67 electrons in a three-dimensional parabolic dot

N = 67 electrons have H = Σ½(pᵢ² + rᵢ²) + ΣV(rᵢⱼ) on ℝ³, in oscillator units, with V = 4/r for each of 2211 pair distances r. This is Hooke's atom with ω = 1/16 in atomic units. E is the ground-state energy.

Bounds are rounded outwards (lower ones down, upper ones up). Gaps come from the printed numbers.

Filling shells gives 2 × 1.5 + 6 × 2.5 + 12 × 3.5 + 20 × 4.5 + 27 × 5.5 = 298.5 for V = 0, of which 297 is internal. Keeping fractions x of the internal kinetic energy and y of the trap leaves 297√(xy).

Tangent: convexity in r² gives 1/r ≥ 3/(2 × 6.55) − r²/(2 × 6.55³). Over 2211 pairs that uses 67 × 4/6.55³ = 0.95370 of the trap, so E ≥ 1.5 + 297√0.04630 + 13266/6.55, at least 2090.75.

Pairs: give them 0.8 of the kinetic energy and 0.99 of the trap, as 1.6p²/67 + 0.99r²/134 + 4/r each. Its levels are certified to be at least 0.9506 if even and 0.9517 if odd, and the Young diagram [2³³,1] allows the most even pairs, (2211 − 1056)/2 = 577.5. So E ≥ 1.5 + 297√(0.2 × 0.01) + 577.5 × 0.9506 + 1633.5 × 0.9517 ≥ 2118.35. Giving them everything, as Hall and Post do, yields 2118.82, which is better.

Onsager: centre a countercharge 67 on the centre of mass, ρ = 0, filling a ball of radius 6.5. Its potential is at least 100.5(1 − ρ²/126.75)/6.5, and its self-energy is 2693.4/6.5. Spreading each electron in a ball of radius 6.5/∛67 costs at most 0.9∛67/6.5. As field energy is positive, ΣV + 0.975876 × ½Σρᵢ² ≥ 4 × (621.5538 − 37.6787) up to rounding, so E ≥ 1.5 + 297√0.024124 + 2335.5004, at least 2383.13.

From above, average the C(30, 27) determinants of least quanta at internal frequency Ω. By relative quanta q, with 1/r in units of √(Ω/2π):
q | pairs | ⟨1/r⟩ | product
0 | 378823/3712 | 2 | 204.107
1 | 123939/232 | 4/3 | 712.293
2 | 50181/232 | 7/6 | 252.347
3 | 583095/928 | 1 | 628.335
4 | 324105/1856 | 11/12 | 160.073
5 | 172053/464 | 5/6 | 309.003
6 | 8575/116 | 25/32 | 57.752
7 | 93555/928 | 35/48 | 73.510
8 | 36855/3712 | 133/192 | 6.878
The sum is 2404.298, so the energy is 1.5 + 148.5(Ω + 1/Ω) + 3836.705√Ω, and Ω = 0.18 gives E ≤ 2481.01.

Relative to the shift 2481.01 − 298.5, the gaps are 18% for the tangent, 17% for pairs and 4.5% for Onsager, so 2383.13 ≤ E ≤ 2481.01.

For other N:
N | free | tangent point | tangent bound | radius | Onsager | Ω | upper
33 | 118.5 | 5.2 | 639.67 | 5.2 | 711.09 | 0.23 | 754.30
66 | 293 | 6.5 | 2038.83 | 6.5 | 2323.66 | 0.18 | 2419.33
68 | 304 | 6.6 | 2142.63 | 6.55 | 2444.55 | 0.18 | 2543.35
134 | 753 | 8.2 | 6647.20 | 8.2 | 7709.04 | 0.14 | 7932.61